How a Zeeman field on N1 polarizes the rest of 2-aminopyrrole

2-Aminopyrrole, C₄H₆N₂, is the planar ring NH–C(NH₂)–CH–CH–CH, numbered 1 to 5 in that order, with N6 on C2. The ring atoms lie on a circle in the yz plane, with z pointing from its centre to N1 and numbers increasing from +z towards +y, and outside bonds are radial (120° angles within substituents). It has N1–C2 = 1.36, C2–C3 = 1.39, C3–C4 = 1.43, C4–C5 = 1.38, C5–N1 = 1.39, C2–N6 = 1.38, N–H = 1.01 and C–H = 1.09 Å. Ĥ is the Coulomb Hamiltonian of 8 π electrons (36 more are frozen) in 6 orbitals: π₁² π₂² π₃² π₄² of Hartree–Fock (RHF) in cc-pVDZ, and the 2 virtual π combinations closest to the STO-3G space. Its rounded integrals define a finite-basis problem, not the continuum one. Energies are in Eh, with totals counted from E(RHF) = −263.852 Eh. The Fock levels are π₁ −0.576 (39% on N1), π₂ −0.448 (66% on N6), π₃ −0.336 (36% on C4), π₄ −0.245 (33% on C5), π₅ 0.319 (31% on C5) and π₆ 0.389 (35% on C3). Percentages are uncertified weights of orbitals on atoms and, below, of vectors in excitations i → a of the RHF determinant (only the largest are listed).

ψ is the lowest of 105 ¹A′ states (in Cs), with energy E₀. Let O_b be the π spin S_z on atom b, in Löwdin-orthogonalized projections of the valence STO-3G functions. Adding −εO_a to Ĥ, where a is N1, changes ⟨O_b⟩ by εR_b to first order. Bound R_b, first when b is N6. Bounds are rounded outwards. Widths are taken from the printed bounds; other table entries, intermediate steps and diagnostics use unrounded values.

As an exception, the self-response's ratio to the uncoupled one comes from the printed numbers. Its range is rounded outwards.

R_b = 2⟨f|K⁻¹|g⟩, where K = Ĥ − E₀, and f and g are O_aψ and O_bψ, both triplets. An untimed diagonalization, then verified, supplies ψ and the gap in K ⪰ Δ for each symmetry in which f has a part:
symmetry | states | lowest state | Δ | f consists of | ‖f‖ | ‖g‖ | ⟨f, g⟩
³A′ | 105 | 80% π₄ → π₅ | 0.217 | 44% π₁ → π₅ and 35% π₃ → π₅ | 0.2798 | 0.1695 | −0.0044

For any x and y, with residuals r = f − Kx and s = g − Ky, J = ⟨f, y⟩ + ⟨x, s⟩ is off by ⟨r|K⁻¹|s⟩. As ‖2K⁻¹ − 1/Δ‖ ≤ 1/Δ, R_b lies in 2J + (⟨r, s⟩ ± ‖r‖‖s‖)/Δ (Barnsley–Robinson). With x = y = 0 this is (−0.004386 ± 0.2798×0.1695)/0.217 ≈ [−0.24, 0.20]. Taking x = f/ω, with f's mean excitation energy ω = 0.418, and y likewise, gives −0.0325 + (6.122×10⁻⁵ ± 0.06891×0.03271)/0.217 ≈ [−0.043, −0.021]. Later rows make J stationary in larger spaces: the span of O_cψ over all atoms c, or excitations of the determinant. Widths are relative to the uncertified R_b = −0.0337.
x and y | dimension | ms | 2J | centre shift | ± | R_b | relative width | R_a
x = y = 0 | 0 | 1 | 0 | −0.02 | 0.219 | [−0.24, 0.20] | 1310% | [0.00, 0.73]
x ∝ f, y ∝ g | 1 | 1 | −0.0325 | 0.0003 | 0.0104 | [−0.043, −0.021] | 65% | [0.375, 0.419]
span of all O_cψ | 5 | 1 | −0.0322 | −0.0021 | 0.0058 | [−0.041, −0.028] | 39% | [0.381, 0.417]
singles | 8 | 2 | −0.03 | −0.009 | 0.059 | [−0.10, 0.02] | 356% | [0.35, 0.57]
up to doubles | 42 | 1 | −0.0308 | −0.008 | 0.0443 | [−0.084, 0.006] | 267% | [0.36, 0.52]
up to triples | 90 | 1 | −0.033684 | −0.000071 | 0.000365 | [−0.03412, −0.03338] | 2.2% | [0.39457, 0.39550]

The 5 vectors made from the correlated ψ give an interval 6.9 times narrower than the 42 excitations of the determinant.

For all atoms, beside the uncertified sum over uncoupled RHF orbitals:
b | bonds from N1 | ⟨f, g⟩ | uncoupled | x ∝ f, y ∝ g | span of all O_cψ | up to triples | first of all the trial spaces to fix the sign
N1 | 0 | 0.0783 | 0.183 | [0.375, 0.419] | [0.381, 0.417] | [0.39457, 0.39550] | x ∝ f, y ∝ g
C2 | 1 | −0.0367 | −0.069 | [−0.23, −0.12] | [−0.212, −0.139] | [−0.1743, −0.1724] | x ∝ f, y ∝ g
C5 | 1 | −0.0235 | −0.040 | [−0.11, 0.00] | [−0.084, −0.001] | [−0.0446, −0.0432] | span of all O_cψ
C3 | 2 | −0.0031 | −0.022 | [−0.060, 0.017] | [−0.051, 0.011] | [−0.0209, −0.0194] | up to triples
C4 | 2 | −0.0106 | −0.037 | [−0.160, −0.074] | [−0.161, −0.092] | [−0.12431, −0.12346] | x ∝ f, y ∝ g
N6 | 2 | −0.0044 | −0.014 | [−0.043, −0.021] | [−0.041, −0.028] | [−0.03412, −0.03338] | x ∝ f, y ∝ g

Alternation of the sign with the number of bonds provably fails at C3, C4 and N6. By the best bounds on R_a, the self-response is 2.15 to 2.17 times the uncoupled one.